Stretching zero-point energy of HCCCCF

Consider the 5 bonds of HCCCCF, leaving out all other motion: 1 is C–C (1.217 Å, a = 1.88 Å⁻¹); 2 is C–C (1.374 Å, a = 1.81 Å⁻¹); 3 is C–C (1.212 Å, a = 1.88 Å⁻¹); 4 is C–F (1.275 Å, a = 2.14 Å⁻¹); 5 is C–H (1.074 Å, a = 1.87 Å⁻¹). With Δrᵢ a bond's extension and aᵢ its Morse parameter, let xᵢ = aᵢΔrᵢ ∈ ℝ, pᵢ = −i∂/∂xᵢ and yᵢ = 1 − exp(−xᵢ). Wilson's kinetic matrix and B3LYP/def2-SVP force constants, rounded and without couplings under 0.4%, give symmetric matrices g and f. In cm⁻¹, H = p·gp + y·fy, with

p·gp = 9.93(p₁² + p₃²) + 9.205p₂² + 10.5p₄² + 63.4p₅² − 9.561(p₁p₂ + p₂p₃) − 9.877p₁p₅ − 11.3p₃p₄,
y·fy = 118600y₁² + 59920y₂² + 120800y₃² + 50060y₄² + 46370y₅² + 10150y₁y₂ − 4843y₁y₃ + 880y₁y₄ − 1293y₁y₅ + 10380y₂y₃ + 2644y₃y₄.

Bound its lowest eigenvalue E. All claims are about this model, not about experiment.

Bounds, including any figure marked "at least", are rounded outwards (lower ones down, upper ones up); within lower bounds, ε and d·η/2 are rounded up. The percentages below come from the printed numbers.

Uncoupled, each bond would be a Morse oscillator with energy √(gᵢᵢfᵢᵢ) − gᵢᵢ/4, in all 1082.735 + 740.372 + 1092.754 + 722.378 + 1698.751 = 5336.990. Since |2gᵢⱼpᵢpⱼ| ≤ ε(gᵢᵢpᵢ² + gⱼⱼpⱼ²) for ε = |gᵢⱼ|/√(gᵢᵢgⱼⱼ), and likewise for f, paying for the cross terms leaves the shares (0.302, −0.002, −0.055, 0.446, 0.803) of the gᵢᵢ and (0.903, 0.877, 0.899, 0.976, 0.991) of the fᵢᵢ. With a share that is negative, this way of separating the bonds gives no useful bound.

Completing a square with any vector field F(x) gives p·gp ≥ div F − F·g⁻¹F. Take F = N(y − η) for a matrix N with diagonal d, so that div F = Σdᵢ(1 − yᵢ), and put η = f⁻¹d/2. What remains is a quadratic form, and

E ≥ tr N − d·η/2 whenever f − Nᵀg⁻¹N ⪰ 0.

For N = diag(523.2, 209.8, 384, 338.2, 1516.8) that matrix has the pivots 70300, 45700, 67500, 18300, 0.469, and E ≥ 2972 − 14.03. The choice N = √(gf) makes the matrix vanish. Its trace is half the sum of the harmonic frequencies 710.0, 1327.9, 2200.5, 2438.5, 3477.7, which before their rounding is at least 5077.30. It has d = (1043.05, 633.17, 1022.81, 668.63, 1709.65) and η = (0.00436, 0.00456, 0.00405, 0.00653, 0.0185), whose unrounded values give d·η/2 ≤ 23.79.

From above, take the product of exp(−bᵢ(1 − mᵢ)xᵢ + bᵢyᵢ), with b = (109.3, 80.68, 110.3, 69.05, 27.04) and means ⟨y⟩ = m = (0.00451, 0.00544, 0.00431, 0.00709, 0.0186). Its energy is 2655.98 (kinetic) + 2656.06 (variances) + 25.39 (m·fm). Ritz's method multiplies it by polynomials in y. Each distance below is to the best opposite bound, 5053.51 or 5054.21, relative to the anharmonic correction 23.79.

method | bound | distance | time
N diagonal | ≥ 2957.97 | 8810% | 20 ms
N on bonds that meet (13 entries) | ≥ 4881.2 | 727% | 30 ms
N full (25 entries) | ≥ 5053.51 | 2.9% | 10 ms
degree 0 (1 function) | ≤ 5337.5 | 1190% | 30 ms
degree 2 (21 functions) | ≤ 5105.1 | 217% | 30 ms
degree 4 (126 functions) | ≤ 5065.6 | 51% | 40 ms
degree 6 (462 functions) | ≤ 5057.0 | 15% | 60 ms
degree 8 (1287 functions) | ≤ 5054.9 | 5.8% | 90 ms
degree 12 (6188 functions) | ≤ 5054.21 | 2.9% | 400 ms

So 5053.51 ≤ E ≤ 5054.21 for HCCCCF, and the uncoupled value is too high by at least 280.

Forcing some entries of N to zero, and maximizing its trace again, shows what the 5 kinds of pair with the largest |NᵢⱼNⱼᵢ| are worth; the loss is the fall in the lower bound. Couplings are relative to the geometric mean of the diagonal, and the correlation of the y's is the Ritz state's.

pairs | bonds | in g | in f | correlation | loss
(3,4) | C–C, C–F | −0.553 | 0.017 | −0.324 | 500
(2,3) | C–C, C–C | −0.500 | 0.061 | −0.336 | 410
(1,2) | C–C, C–C | −0.500 | 0.060 | −0.320 | 400
(1,5) | C–C, C–H | −0.197 | −0.009 | −0.095 | 230
(2,4) | C–C, C–F | 0 | 0 | −0.072 | 60

For other masses, recalculate the full N, and the Ritz value at degree 12 with b and m adapted to the new g. A deuteron on bond 5 makes g₅₅ = 34.18 and 4594.29 ≤ E ≤ 4595.02.

Gaps and ratios use the printed bounds unless stated. Intermediate decimals and uncertified values are each rounded from full precision. The final lower bound is that of the full N, kept to eight decimals.